Building a superpotential for the field of a Gaussian charge, one function at a time

In the continuum in three dimensions, H = −½∇² + V(r) in atomic units, with V(r) = −erf(0.02r)/r. Bound the lowest level E with ℓ = 0 and with ℓ = 1 by factorizing H. Errors are relative to the binding energy.

Bounds are rounded outwards (lower ones down, upper ones up). Errors come from the printed numbers, unless stated otherwise; those marked "under" are worst cases, rounded up.

For ℓ = 0 and any φ(r), let A = d/dr − 1/r + φ. On reduced radial functions H = ½A†A + L, where L = V + ½(φ′ + 2φ/r − φ²), so E ≥ inf L (Barta), as A†A ≥ 0. If the solution of Au = 0 has a finite norm and energy, it gives the upper bound ⟨L⟩. Maximizing inf L is a convex problem. Of 27 candidate terms, each step adds the one that does best and can be rounded and proved in interval arithmetic, with near ties going to the shorter formula. A few of the others, picked by rank, are compared with it, using unrounded and uncertified optima. The tables give each step's bounds, L at a few radii, and the time to round and prove the lower bound. Errors are measured from the middle of the node count's interval.

1. Alone, r/(10000 + r²) leaves an error of 0.27%. Using r e^(−0.0001r²) instead would make it 1.2 times as large, and using r/√(2500 + r²) instead would make it 2.8 times as large. With φ = 23.3r/(10000 + r²), L = −erf(0.02r)/r + 34.95/(10000 + r²) − 294.745r²/(10000 + r²)² ≥ −0.019163, tightest at r ≈ 26. Here u = r (10000 + r²)^(−11.65).
2. Adding r/√(10000 + r²) removes 91% of the error. That gain would be 99% as large with r e^(−0.0004r²), under 1% with 1/√r and under 1% with a constant. With φ = 7.5r/(10000 + r²) + 0.1558r/√(10000 + r²), L = −erf(0.02r)/r + 0.2337/√(10000 + r²) + 11.25/(10000 + r²) − 0.01213682r²/(10000 + r²) − 1.2464r²/(10000 + r²)^(3/2) − 35.625r²/(10000 + r²)² ≥ −0.0191165, tightest at r ≈ 26. Here u = r (10000 + r²)^(−3.75) exp(−0.1558√(10000 + r²)).
3. Adding r e^(−0.0004r²) removes 99% of the error. That gain would be 92% as large with r/√(2500 + r²), under 1% with 1/√r and under 1% with a constant. With φ = 10.2r/(10000 + r²) + 0.13511r/√(10000 + r²) − 0.00006746r e^(−0.0004r²), φ′ = −10.2(100 + r)(r − 100)/(10000 + r²)² + 1351.1/(10000 + r²)^(3/2) + 0.000000053968(r² − 1250)e^(−0.0004r²) and L ≥ −0.019112238, tightest at r ≈ 19 and 43.

A validated node count gives −0.0191121760 < E < −0.0191121759.
step | lower | error | upper | error | L(4) | L(13) | L(23) | L(35) | L(60) | time
1 | −0.019163 | 0.27% | −0.0191098 | 0.012% | −0.019077 | −0.019114 | −0.019159 | −0.019118 | −0.018339 | 10 ms
2 | −0.0191165 | 0.023% | −0.0191121706 | 0.000028% | −0.0191062 | −0.0191107 | −0.0191160 | −0.0191124 | −0.0190759 | 40 ms
3 | −0.019112238 | 0.00032% | −0.01911217593 | under 4×10⁻⁷% | −0.019112136 | −0.019112211 | −0.019112221 | −0.019112180 | −0.01910920 | 0.1 s

Refitting without one term multiplies the final unrounded error by 1000 (r/(10000 + r²)), 81 (r/√(10000 + r²)) and 72 (r e^(−0.0004r²)). At step 3 the dual optimum (uncertified), the lowest-energy distribution that these terms can't rule out, puts probabilities 0.784 and 0.216 at r ≈ 19.8 and 42.5. Its ⟨r⟩ ≈ 24.7 and ⟨V⟩ ≈ −0.0207 compare with the true 24.2 and −0.0207.

For ℓ = 1, L = V + ½(φ′ + 4φ/r − φ²).

1. Alone, r/(10000 + r²) leaves an error of 0.45%. Using r e^(−0.0001r²) instead would make it 1.3 times as large, and using r/√(2500 + r²) instead would make it 2.5 times as large. With φ = 23r/(10000 + r²), L = −erf(0.02r)/r + 57.5/(10000 + r²) − 287.5r²/(10000 + r²)² ≥ −0.01704, tightest at r ≈ 34. Here u = r² (10000 + r²)^(−23/2).
2. Adding r/√(10000 + r²) removes 93% of the error. That gain would be 93% as large with r e^(−0.0004r²). With φ = 8.1r/(10000 + r²) + 0.1438r/√(10000 + r²), L = −erf(0.02r)/r + 0.3595/√(10000 + r²) + 20.25/(10000 + r²) − 0.01033922r²/(10000 + r²) − 1.23668r²/(10000 + r²)^(3/2) − 40.905r²/(10000 + r²)² ≥ −0.0169691, tightest at r ≈ 32. Here u = r² (10000 + r²)^(−4.05) exp(−0.1438√(10000 + r²)).
3. Adding r e^(−0.0004r²) removes 97% of the error. That gain would be 92% as large with r/√(2500 + r²). With φ = 10.5r/(10000 + r²) + 0.12547r/√(10000 + r²) − 0.00006277r e^(−0.0004r²), φ′ = −10.5(100 + r)(r − 100)/(10000 + r²)² + 1254.7/(10000 + r²)^(3/2) + 0.000000050216(r² − 1250)e^(−0.0004r²) and L ≥ −0.01696365, tightest at r ≈ 28 and 50.

A validated node count gives −0.0169635067 < E < −0.0169635065.
step | lower | error | upper | error | L(10) | L(22) | L(32) | L(45) | L(70) | time
1 | −0.01704 | 0.45% | −0.0169592 | 0.025% | −0.016859 | −0.016973 | −0.017037 | −0.016954 | −0.016090 | 20 ms
2 | −0.0169691 | 0.033% | −0.0169634980 | 0.000051% | −0.0169525 | −0.0169645 | −0.0169691 | −0.0169598 | −0.0169346 | 40 ms
3 | −0.01696365 | 0.00085% | −0.01696350646 | under 2×10⁻⁶% | −0.01696305 | −0.01696358 | −0.01696362 | −0.01696359 | −0.01695783 | 70 ms

At step 3 the dual optimum (uncertified), the lowest-energy distribution that these terms can't rule out, puts probabilities 0.72 and 0.28 at r ≈ 27.0 and 50.3. Its ⟨r⟩ ≈ 33.5 and ⟨V⟩ ≈ −0.0195 compare with the true 33.3 and −0.0195.

These factorizations alone put the excitation energy between 0.00214852 and 0.00214874.